The magnetization curve of the spin-(½, 1) Heisenberg sawtooth chain with single-ion anisotropy

Each cell n ∈ ℤ has spins aₙ and bₙ of lengths ½ and 1 (ħ = 1), and

H = H₀ − h Sᶻ_total, with H₀ = Σₙ [aₙ·bₙ + bₙ·aₙ₊₁ + 0.75 aₙ·aₙ₊₁ + (bᶻₙ)²].

Bound M, the ground state's Sᶻ per cell, for h ≥ 0.

Bounds on energies, M and h are rounded outwards (lower ones down, upper ones up). Widths come from the printed bounds.

Let e(h) be the ground-state energy per cell. At h = 3.3, the translates of

K = 0.5 a₁·b₁ + 0.5 a₂·b₂ + 0.5 b₁·a₂ + 0.5 b₂·a₃ + 0.375 a₁·a₂ + 0.375 a₂·a₃ + 0.5 (bᶻ₁)² + 0.5 (bᶻ₂)² − 0.82 aᶻ₁ − 1.66 aᶻ₂ − 0.82 aᶻ₃ − 1.65 bᶻ₁ − 1.65 bᶻ₂

add up to H. The lowest sectors of K begin at −2.120 for total Sᶻ = ½ (18 states), −2.8565 for 3/2 (12), −2.836 for 5/2 (5) and −2.7625 for 7/2 (1). So e(3.3) ≥ −2.857.

Below, L ≤ e comes in the same way from clusters of up to seven spins, with the best added operator that cancels between translates. These are separate certificates, which are not printed, and L(3.3) = −2.838 improves on the bound from K. A matrix-product state with ⟨H₀⟩ ≤ ε and magnetization m (both rounded safely) gives e ≤ U = ε − hm, rounded up. Reversing all spins shows that M ≥ 0 for h > 0. A ground state at h is a trial state at h′, so (h′ − h)M ≤ U(h) − L(h′), and the best h′ on each side gives the last column. A cluster certificate proves M = 1.5 for h > 3.501.

h | ε | m | U | L | proved M
0 | −0.8878 | 0 | −0.8878 | −0.907 | within ±0.13
0.3 | −0.8689 | 0.1257 | −0.9066 | −0.925 | 0 to 0.26
0.6 | −0.8138 | 0.2485 | −0.9629 | −0.983 | 0.12 to 0.38
0.9 | −0.7248 | 0.3671 | −1.0551 | −1.076 | 0.24 to 0.49
1.2 | −0.5878 | 0.5 | −1.1878 | −1.2 | 0.37 to 0.55
1.5 | −0.5878 | 0.5 | −1.3378 | −1.351 | 0.45 to 0.66
1.8 | −0.3477 | 0.6465 | −1.5114 | −1.534 | 0.53 to 0.76
2.1 | −0.1509 | 0.7475 | −1.7206 | −1.738 | 0.62 to 0.83
2.4 | 0.0774 | 0.8489 | −1.9599 | −1.9696 | 0.73 to 0.95
2.7 | 0.4653 | 1 | −2.2347 | −2.2432 | 0.88 to 1.01
3 | 0.4653 | 1 | −2.5347 | −2.5392 | 0.971 to 1.011
3.3 | 0.4653 | 1 | −2.8347 | −2.838 | 0.98 to 1.26
3.6 | 2.1875 | 1.5 | −3.2125 | −3.2125 | 1.5

The trial states stay at m ≈ 1/2 (1/3 of saturation) from h = 1.2 to 1.5, but with U − L up to 0.0132 there, M is held only loosely. The trial state at h = 1.2 has, averaged over n, ⟨aᶻₙ⟩ = −0.068, ⟨bᶻₙ⟩ = 0.568, ⟨aₙ·bₙ⟩ = −0.659, ⟨bₙ·aₙ₊₁⟩ = −0.659, ⟨aₙ·aₙ₊₁⟩ = 0.141 and ⟨(bᶻₙ)²⟩ = 0.625.

The trial energy 0.4653 − h exceeds L(2.7) by at most 0.0085 and L(3.3) by at most 0.0033, so 1 − 0.0085/(h − 2.7) ≤ M ≤ 1 + 0.0033/(3.3 − h) in between. For 2.85 ≤ h ≤ 3.15, this keeps M within 0.943 to 1.022, where 1 is 2/3 of saturation. The trial state at h = 2.7 has, averaged over n, ⟨aᶻₙ⟩ = 0.154, ⟨bᶻₙ⟩ = 0.846, ⟨aₙ·bₙ⟩ = −0.145, ⟨bₙ·aₙ₊₁⟩ = −0.145, ⟨aₙ·aₙ₊₁⟩ = −0.120 and ⟨(bᶻₙ)²⟩ = 0.846.

At h = 3, the rows 2.7 and 3.3 give (−2.2432 + 2.5347)/0.3 ≤ M ≤ (−2.5347 + 2.838)/0.3. That interval depends on the cluster (a run of sites in the order a₁, b₁, a₂, …) as follows. The row a₁…a₃ beats the −2.857 of K on the same cluster, because K has only simple weights and no other added operator.

best of up to three clusters of each length, by the sum of both L | L(2.7) | L(3.3) | M(3) | width, as a part of saturation | time
a₁b₁a₂ | −2.353 | −2.863 | 0.60 to 1.10 | 33% | 0.06 s
a₁…b₂ | −2.287 | −2.863 | 0.82 to 1.10 | 19% | 0.2 s
a₁…a₃ | −2.275 | −2.8446 | 0.86 to 1.04 | 12% | 0.2 s
a₁…b₃ | −2.249 | −2.8411 | 0.952 to 1.022 | 4.7% | 0.5 s
first table (up to 7 spins) | −2.2432 | −2.838 | 0.971 to 1.011 | 2.7% | 2 s

The rounded table can't prove an exactly flat plateau, but it limits how wide one can be. A state of magnetization M has ⟨H₀⟩ ≥ L + hM for every row of the first table. To be a ground state it must lie at or below every trial energy, which is possible only between the fields listed here for chosen values of M.

M | ⟨H₀⟩ ≥ | lowest h | highest h
0 | −0.907 | 0 | (−0.8689 + 0.907)/0.1257 ≤ 0.31
1/2 | −0.6 | (−0.6 + 0.7248)/(0.5 − 0.3671) ≥ 0.93 | (−0.3477 + 0.6)/(0.6465 − 0.5) ≤ 1.73
1 | 0.462 | (0.462 − 0.0774)/(1 − 0.8489) ≥ 2.54 | (2.1875 − 0.462)/(1.5 − 1) ≤ 3.46